The best order of 4 unequal screened charges in a quartic well

4 classical particles move on the x axis: 2 of kind A (charge q = 1, trap energy 0.25x⁴) and 2 of kind B (charge q = 3, trap energy 0.75x⁴). A pair at distance r adds qq′ exp(−r)/r. Find the order in the ground state, and enclose its energy E₀.

Bounds, including the cost of other orders, are rounded outwards (lower ones down, upper ones up), and the closest rival's energy down and its slack up. Percentages come from the printed bounds.

In a fixed order each pair energy is convex in x′ − x, so it lies above its tangent at trial positions, a constant force qq′ e⁻ʳ(1 + r)/r². The particles then decouple. With G the net force on one from the others, minimizing qx⁴/4 − Gx gives E ≥ E_trial − Σ [qx⁴/4 − Gx + ¾(G⁴/q)^(1/3)] for that whole order. Take BAAB at −1.154, −0.299, 0.299, 1.154. For each later particle, a row gives the distance, the pair energy and the force on that particle.
B₁ | 0.855, 1.49222, 3.2375 | 1.453, 0.48287, 0.8152 | 2.308, 0.38784, 0.5559
A₂ | 0.598, 0.91958, 2.4573 | 1.453, 0.48287, 0.8152
A₃ | 0.855, 1.49222, 3.2375
particle | G | qx³ | slack
B₁ | −4.6086 | −4.6104 | 1.4×10⁻⁷
A₂ | −0.035 | −0.0267 | 0.00012
A₃ | 0.035 | 0.0267 | 0.00012
B₄ | 4.6086 | 4.6104 | 1.4×10⁻⁷
The rows' pair energies sum to 2.36293 + 1.40245 + 1.49222, and the trap adds 2.66420. The minimum for BAAB is therefore in [7.92155, 7.92180].

trial for BAAB | lower | upper | gap/E₀
equal spacing 0.8 from −1.2, matched to the equilibrium | 3.0 | 8.2 | 66%
equilibrium rounded to 0.1 | 7.73 | 7.98 | 3.2%
equilibrium rounded to 0.01 | 7.892 | 7.923 | 0.39%
equilibrium rounded to 0.001 | 7.92155 | 7.92180 | 0.0032%

The closest rival, ABAB, taken at −1.518, −0.663, 0.244, 1.132, has the unbalanced forces −0.002, 0.007, −0.01, 0.011, so it can't go below its energy less its slack, 7.9329 − 0.0004 = 7.9325. Certifying all 4 orders (up to reflection) at their equilibria, in interval arithmetic, took under 0.01 s.
rank | order | spacings | E, at least
1 | BAAB | 0.85, 0.60, 0.85 | 7.92179
2 | ABAB | 0.86, 0.91, 0.89 | 7.9329
3 | ABBA | 0.87, 1.26, 0.87 | 8.034
4 | AABB | 0.58, 0.86, 1.22 | 8.168
The first equilibrium's energy is at most 7.92180. So 7.92179 ≤ E₀ ≤ 7.92180, and the ground state is BAAB. Any inequivalent order costs at least 0.011 more, about 0.14% of E₀.